Lowest energy at 4 flux quanta per cell in a hexagonal lattice with plane group p3m1

A spinless charge in the infinite plane has H = (−i∇ − A)² + V, with

V = −0.05 C₁ − 0.05 C₂
C₁ = sin x − sin y − sin(x − y)
C₂ = cos(3x − 2y) + cos(3x − y) + cos(2x − 3y) + cos(2x + y) + cos(x − 3y) + cos(x + 2y)

The coordinates are the phases bᵢ·r of the cell's reciprocal basis, so ∇² = ∂x² + ∂x∂y + ∂y², with energies in units of ħ²b₁²/2m. Reciprocal vectors G = (h, j) have integer entries, and |G|² = h² + hj + j². Lengths are in units of 1/b₁. The field B = curl A is uniform, and B times the cell's area is 2π × 4. Bound the bottom E₀ of the spectrum.

Bounds are rounded outwards (lower ones down, upper ones up) unless marked ≈, and the factors exp(−X/2) and √(1 − exp(−X)) below are rounded up. Percentages come from the printed numbers.

The cell's area is 4π²/√0.75, so B ≈ 0.551329, and without V the Landau levels are (2n + 1)B. Term by term V ≥ −(0.05×3 + 0.05×6) = −0.45, and subdividing the cell proves V ≥ v = −0.301. Hence E₀ ≥ B + v ≥ 0.2503. By the diamagnetic inequality, E₀ is also at least its value with no field, which plane waves put above −0.0049. To mix the two, let K = (−i∇ − A)² ≥ B and write H = 0.9K + (0.1K + V). The bracket is at least the bottom of −0.1∇² + V, which plane waves put above −0.0445. So E₀ ≥ 0.9B − 0.0445 ≥ 0.4516, better than either.

Let P project on the lowest Landau level. It turns a wave exp(iG·r) into exp(−X/2) times a unitary, with X = |G|²/2B. These are the waves of V and V²:

wave | G² | sum of coefficients' sizes ≤ | X | exp(−X/2) ≤
C₁ | 1 | 3 | 0.907 | 0.636
C₂ | 7 | 6 | 6.35 | 0.042
C₄ = cos(2x − y) + cos(x − 2y) + cos(x + y) | 3 | 3 | 2.72 | 0.257
C₅ = cos 2x + cos 2y + cos(2x − 2y) | 4 | 3 | 3.628 | 0.164
C₆ = sin 2x − sin 2y − sin(2x − 2y) | 4 | 3 | 3.628 | 0.164
C₇ = sin(3x − 2y) − sin(3x − y) + sin(2x − 3y) − sin(2x + y) − sin(x − 3y) + sin(x + 2y) | 7 | 6 | 6.35 | 0.042
C₈ = sin 3x − sin 3y − sin(3x − 3y) | 9 | 3 | 8.16 | 0.017
C₉ = cos(4x − 2y) + cos(2x − 4y) + cos(2x + 2y) | 12 | 3 | 10.9 | 0.005
C₁₀ = sin(4x − 3y) − sin(4x − y) + sin(3x − 4y) − sin(3x + y) − sin(x − 4y) + sin(x + 3y) | 13 | 6 | 11.8 | 0.003
C₁₁ = cos 4x + cos 4y + cos(4x − 4y) | 16 | 3 | 14.5 | 0.001
C₁₂ = cos(5x − 4y) + cos(5x − y) + cos(4x − 5y) + cos(4x + y) + cos(x − 5y) + cos(x + 4y) | 21 | 6 | 19.0 | 0.001
C₁₃ = cos 5x + cos 5y + cos(5x − 5y) | 25 | 3 | 22.7 | 0.001
C₁₄ = cos(6x − 3y) + cos(3x − 6y) + cos(3x + 3y) | 27 | 3 | 24.5 | 0.001
C₁₅ = cos(6x − 4y) + cos(6x − 2y) + cos(4x − 6y) + cos(4x + 2y) + cos(2x − 6y) + cos(2x + 4y) | 28 | 6 | 25.4 | 0.001

So ‖PVP‖ ≤ 0.15×0.636 + 0.3×0.042 = 0.108. Each wave leaks out of the level with amplitude √(1 − exp(−X)), so the squared coupling to higher levels is at most (0.15×0.773 + 0.3×1)² ≤ 0.1731. It's also at most ‖PV²P‖, and
V² = 0.01125 + 0.0025 C₂ + 0.005 C₄ − 0.00125 C₅ + 0.005 C₆ + 0.0025 C₇ − 0.005 C₈ + 0.0025 C₉ − 0.0025 C₁₀ + 0.0025 C₁₁ + 0.0025 C₁₂ + 0.0025 C₁₃ + 0.0025 C₁₄ + 0.00125 C₁₅
makes that at most 0.01125 + 0.015×0.042 + 0.015×0.257 + 0.00375×0.164 + 0.015×0.164 + 0.015×0.042 + 0.015×0.017 + 0.0075×0.005 + 0.015×0.003 + 0.0075×0.001 + 0.015×0.001 + 0.0075×0.001 + 0.0075×0.001 + 0.0075×0.001 ≤ 0.0199. The two blocks of H are at least B − 0.108 ≥ 0.44332 and 3B + v ≥ 1.35298. The 2×2 matrix with that diagonal and squared coupling 0.0199 gives E₀ ≥ 0.4219, which is no improvement. From above, the level's Gaussian state damps each wave by exp(−X). Centred at (2/3, 4/3)π, where C₁ ≈ 2.60 and C₂ ≈ −3.00, it gives E₀ ≤ 0.4992.

The unitaries for (1, 0) and (0, 1) commute up to exp(±2πi × 1/4), so they reduce to 4×4 clock and shift matrices, times phases exp(iθ₁) and exp(iθ₂). Now let P keep N levels. At each θ, Ritz's method gives an upper bound. Any E < (2N + 1)B + v is a lower one if no eigenvalue falls below it on subtracting [PV²P − (PVP)²]/[(2N + 1)B + v − E] (Schur). The best state's energy is stationary in θ, so a grid of half-spacing δ misses it by at most ½Σ|V(G)|(|h| + |j|)²δ² ≈ 2.65δ², an allowance that the lower bounds include.

N | (2N + 1)B + v | E₀ ≥ | E₀ ≤ | width/(B − E₀) | allowance for θ | time
1 | 1.35 | 0.4846 | 0.4959 | 19% | 6.2×10⁻⁵ | 2.9 s
2 | 2.46 | 0.4898 | 0.4944 | 7.9% | 0.00056 | 1.5 s
4 | 4.66 | 0.4918 | 0.4941 | 3.9% | 0.00056 | 2.0 s
8 | 9.07 | 0.49243 | 0.49320 | 1.3% | 0.00056 | 3.6 s
20 | 22.30 | 0.49247 | 0.49304 | 0.98% | 0.00056 | 12 s

So 0.49247 ≤ E₀ ≤ 0.49304, and the lattice lowers the energy by between 0.05828 and 0.05886. The table's percentages take B − E₀ as 0.05828. The lowest level's upper bound alone finds 95% of the proved 0.05828. At other fields:

flux quanta | B | E₀ | B − E₀
0 | 0 | [−0.0049, −0.0048] | [0.0048, 0.0049]
2 | 0.27566 | [0.2391, 0.2415] | [0.0341, 0.0366]
4 | 0.551329 | [0.49247, 0.49304] | [0.05828, 0.05886]
8 | 1.10266 | [1.0202, 1.0204] | [0.0822, 0.0825]